Order of two Bloch levels at H in a hexagonal lattice with space group P6̄m2

A particle in the infinite continuum has H = −∇² + V, with

V = −0.3 C₁ − 0.1 C₂ + 0.1 C₃
C₁ = cos z
C₂ = [cos x + cos y + cos(x − y)] cos z
C₃ = [sin x − sin y − sin(x − y)] cos z

The coordinates are the phases bᵢ·r of the cell's reciprocal basis, so ∇² = ∂x² + ∂x∂y + ∂y² + 0.25∂z², with energies in units of ħ²b₁²/2m. Reciprocal vectors G = (h, j, l) have integer entries, and |G|² = h² + hj + j² + 0.25l².

At Bloch vectors ±k, with k = (1/3, 1/3, 1/2), sector A is even under (x, y, z) → (x, x − y, −z), and odd under (−x + y, y, z). Sector B is even under (−x + y, −x, −z), and odd under (−x + y, y, z). Bound their lowest levels, E_A and E_B, and Δ = E_B − E_A.

Bounds are rounded outwards (lower ones down, upper ones up), and each term in a sum's upper bound is rounded up. Percentages and bounds on Δ come from the printed numbers.

Term by term V ≥ −(0.3×1 + 0.1×3 + 0.1×3) = −0.9, and subdividing the cell proves V ≥ v = −0.601.

Sector A has symmetrized waves of kinetic energy 19/48, 43/48, 67/48, …, of which eight are needed.

function | kinetic energy t | mean square
f₁ = [sin(2x/3 − y/3) − sin(x/3 − 2y/3) − sin(x/3 + y/3)] sin(z/2) | 19/48 | 3/4
f₂ = [sin(2x/3 − y/3) − sin(x/3 − 2y/3) − sin(x/3 + y/3)] sin(3z/2) | 43/48 | 3/4
f₃ = [sin(4x/3 − 2y/3) − sin(2x/3 − 4y/3) − sin(2x/3 + 2y/3)] sin(z/2) | 67/48 | 3/4
f₄ = [sin(4x/3 − 2y/3) − sin(2x/3 − 4y/3) − sin(2x/3 + 2y/3)] sin(3z/2) | 91/48 | 3/4
f₅ = [sin(5x/3 − 4y/3) + sin(5x/3 − y/3) − sin(4x/3 − 5y/3) − sin(4x/3 + y/3) − sin(x/3 − 5y/3) − sin(x/3 + 4y/3)] sin(z/2) | 115/48 | 3/2
f₆ = [cos(5x/3 − 4y/3) − cos(5x/3 − y/3) − cos(4x/3 − 5y/3) + cos(4x/3 + y/3) + cos(x/3 − 5y/3) − cos(x/3 + 4y/3)] sin(z/2) | 115/48 | 3/2
f₇ = [sin(5x/3 − 4y/3) + sin(5x/3 − y/3) − sin(4x/3 − 5y/3) − sin(4x/3 + y/3) − sin(x/3 − 5y/3) − sin(x/3 + 4y/3)] sin(3z/2) | 139/48 | 3/2
f₈ = [cos(5x/3 − 4y/3) − cos(5x/3 − y/3) − cos(4x/3 − 5y/3) + cos(4x/3 + y/3) + cos(x/3 − 5y/3) − cos(x/3 + 4y/3)] sin(3z/2) | 139/48 | 3/2

C₁f₁ = −(1/2) f₁ + (1/2) f₂
C₂f₁ = −(1/2) f₁ + (1/2) f₂ + (1/2) f₃ − (1/2) f₄ − (1/4) f₅ + (1/4) f₇
C₃f₁ = −(1/4) f₆ + (1/4) f₈
Vf₁ = 0.2 f₁ − 0.2 f₂ − 0.05 f₃ + 0.05 f₄ + 0.025 f₅ − 0.025 f₆ − 0.025 f₇ + 0.025 f₈

So f₁ has energy θ = 19/48 + 0.2 = 143/240, and squared couplings (after normalization) w₂ = 0.2² = 0.04, w₃ = 0.05² = 0.0025, w₄ = 0.05² = 0.0025, w₅ = 0.025²×2 = 0.00125, w₆ = 0.025²×2 = 0.00125, w₇ = 0.025²×2 = 0.00125 and w₈ = 0.025²×2 = 0.00125. W = V − v is nonnegative with mean 0.801 in f₁, so Cauchy–Schwarz gives W ≥ |Wf₁⟩⟨Wf₁|/⟨f₁, Wf₁⟩ (Aronszajn). This rank-one term lifts the lowest level of −∇² + v from −1231/6000 to at least E, for any E between that and the next level, 1769/6000, at which Σ w/(t + v − E) ≤ 0.801²/(E + 1231/6000) − 0.801. At E = 0.23 the left side is 0.04/(389/6000) + 0.0025/(3389/6000) + 0.0025/(6389/6000) + 0.0025/(9389/6000) + 0.0025/(12389/6000) ≤ 0.617 + 0.005 + 0.003 + 0.002 + 0.002 = 0.629 and the right is at least 0.673, so E_A ≥ 0.23. V averages 0 in f₂, so f₁ + u f₂ has energy (143/240 − 0.4 u + (43/48) u²)/(1 + u²), and u = 0.5 gives E_A ≤ 0.50.

Sector B starts at t = 19/48, 43/48, 67/48, …, of which eight are needed.

function | t | mean square
g₁ = [sin(2x/3 − y/3) − sin(x/3 − 2y/3) − sin(x/3 + y/3)] cos(z/2) | 19/48 | 3/4
g₂ = [sin(2x/3 − y/3) − sin(x/3 − 2y/3) − sin(x/3 + y/3)] cos(3z/2) | 43/48 | 3/4
g₃ = [sin(4x/3 − 2y/3) − sin(2x/3 − 4y/3) − sin(2x/3 + 2y/3)] cos(z/2) | 67/48 | 3/4
g₄ = [sin(4x/3 − 2y/3) − sin(2x/3 − 4y/3) − sin(2x/3 + 2y/3)] cos(3z/2) | 91/48 | 3/4
g₅ = [cos(5x/3 − 4y/3) − cos(5x/3 − y/3) − cos(4x/3 − 5y/3) + cos(4x/3 + y/3) + cos(x/3 − 5y/3) − cos(x/3 + 4y/3)] cos(z/2) | 115/48 | 3/2
g₆ = [sin(5x/3 − 4y/3) + sin(5x/3 − y/3) − sin(4x/3 − 5y/3) − sin(4x/3 + y/3) − sin(x/3 − 5y/3) − sin(x/3 + 4y/3)] cos(z/2) | 115/48 | 3/2
g₇ = [cos(5x/3 − 4y/3) − cos(5x/3 − y/3) − cos(4x/3 − 5y/3) + cos(4x/3 + y/3) + cos(x/3 − 5y/3) − cos(x/3 + 4y/3)] cos(3z/2) | 139/48 | 3/2
g₈ = [sin(5x/3 − 4y/3) + sin(5x/3 − y/3) − sin(4x/3 − 5y/3) − sin(4x/3 + y/3) − sin(x/3 − 5y/3) − sin(x/3 + 4y/3)] cos(3z/2) | 139/48 | 3/2

C₁g₁ = (1/2) g₁ + (1/2) g₂
C₂g₁ = (1/2) g₁ + (1/2) g₂ − (1/2) g₃ − (1/2) g₄ + (1/4) g₆ + (1/4) g₈
C₃g₁ = (1/4) g₅ + (1/4) g₇
Vg₁ = −0.2 g₁ − 0.2 g₂ + 0.05 g₃ + 0.05 g₄ + 0.025 g₅ − 0.025 g₆ + 0.025 g₇ − 0.025 g₈

Here θ = 19/48 − 0.2 = 47/240, and w₂ = 0.2² = 0.04, w₃ = 0.05² = 0.0025, w₄ = 0.05² = 0.0025, w₅ = 0.025²×2 = 0.00125, w₆ = 0.025²×2 = 0.00125, w₇ = 0.025²×2 = 0.00125 and w₈ = 0.025²×2 = 0.00125. Now W has mean 0.401, and E = 0.06 lies between −1231/6000 and 1769/6000. The sum is 0.04/(1409/6000) + 0.0025/(4409/6000) + 0.0025/(7409/6000) + 0.0025/(10409/6000) + 0.0025/(13409/6000) ≤ 0.171 + 0.004 + 0.003 + 0.002 + 0.002 = 0.182, against 0.401²/(1591/6000) − 0.401 ≥ 0.205, so E_B ≥ 0.06. V averages 0 in g₂, so g₁ + u g₂ has energy (47/240 − 0.4 u + (43/48) u²)/(1 + u²), and u = 0.27 gives E_B ≤ 0.15.

So far −0.44 ≤ Δ ≤ −0.08, which already puts B lower. Now let P project on a sector's n functions of least kinetic energy, listed above or not. Ritz's upper bound ignores the rest. Schur's lower bound keeps the couplings to them, but lowers V to −0.601 among them. Aronszajn's lowers W = V + 0.601 ≥ 0 to WP(PWP)⁻¹PW, and also bounds the second level, which Temple's inequality needs.

sector | n | Ritz (upper) | Schur | Aronszajn | Temple | (upper − best lower)/splitting | time
A | 1 | 0.60 | 0.19 | 0.23 | −0.01 | 105% | 5 ms
A | 3 | 0.496 | 0.480 | 0.481 | 0.463 | 4.2% | 4 ms
A | 7 | 0.4879 | 0.4859 | 0.4859 | 0.4798 | 0.57% | 5 ms
A | 16 | 0.4863225 | 0.4863152 | 0.4863153 | 0.4862528 | 0.0020% | 5 ms
B | 1 | 0.20 | 0.03 | 0.06 | 0.03 | 40% | 5 ms
B | 3 | 0.1394 | 0.1306 | 0.1313 | 0.1225 | 2.3% | 5 ms
B | 7 | 0.1341 | 0.1325 | 0.1325 | 0.1295 | 0.45% | 4 ms
B | 16 | 0.1328174 | 0.1328076 | 0.1328078 | 0.1327591 | 0.0027% | 5 ms
B | 38 | 0.13280859 | 0.13280857 | 0.13280857 | 0.13280841 | 5.7×10⁻⁶% | 8 ms

Hence −0.35351393 ≤ Δ ≤ −0.35350671, and B is lower. Among all the levels at this k (uncertified), E_A is band 5 and E_B is band 1.

First-order perturbation theory gives Δ = −0.4. Second order gives 143/240 − 0.04/0.5 − 0.0025/1 − 0.0025/1.5 − 0.0025/2 − 0.0025/2.5 ≈ 0.5094 for A, which is provably too high, by about 6.5% of |Δ|. For B it gives 47/240 − 0.04/0.5 − 0.0025/1 − 0.0025/1.5 − 0.0025/2 − 0.0025/2.5 ≈ 0.1094, which is provably too low, by about 6.6% of |Δ|.

Against E_A ≈ 0.486316 (from a more precise calculation), at n = 7 the Ritz value, 0.487817, is 0.001501 too high and the Schur bound, 0.485908, is 0.000408 too low. The omitted part of the state has mean kinetic energy 3.0 and mean potential −0.10 (uncertified), where the bound assumes −0.601. Giving every omitted function the least of their kinetic energies, 139/48, makes the Schur bound 0.485769, which multiplies its error by 1.3. Using the floor −0.9 instead makes the Schur bound 0.485548, which multiplies its error by 1.9.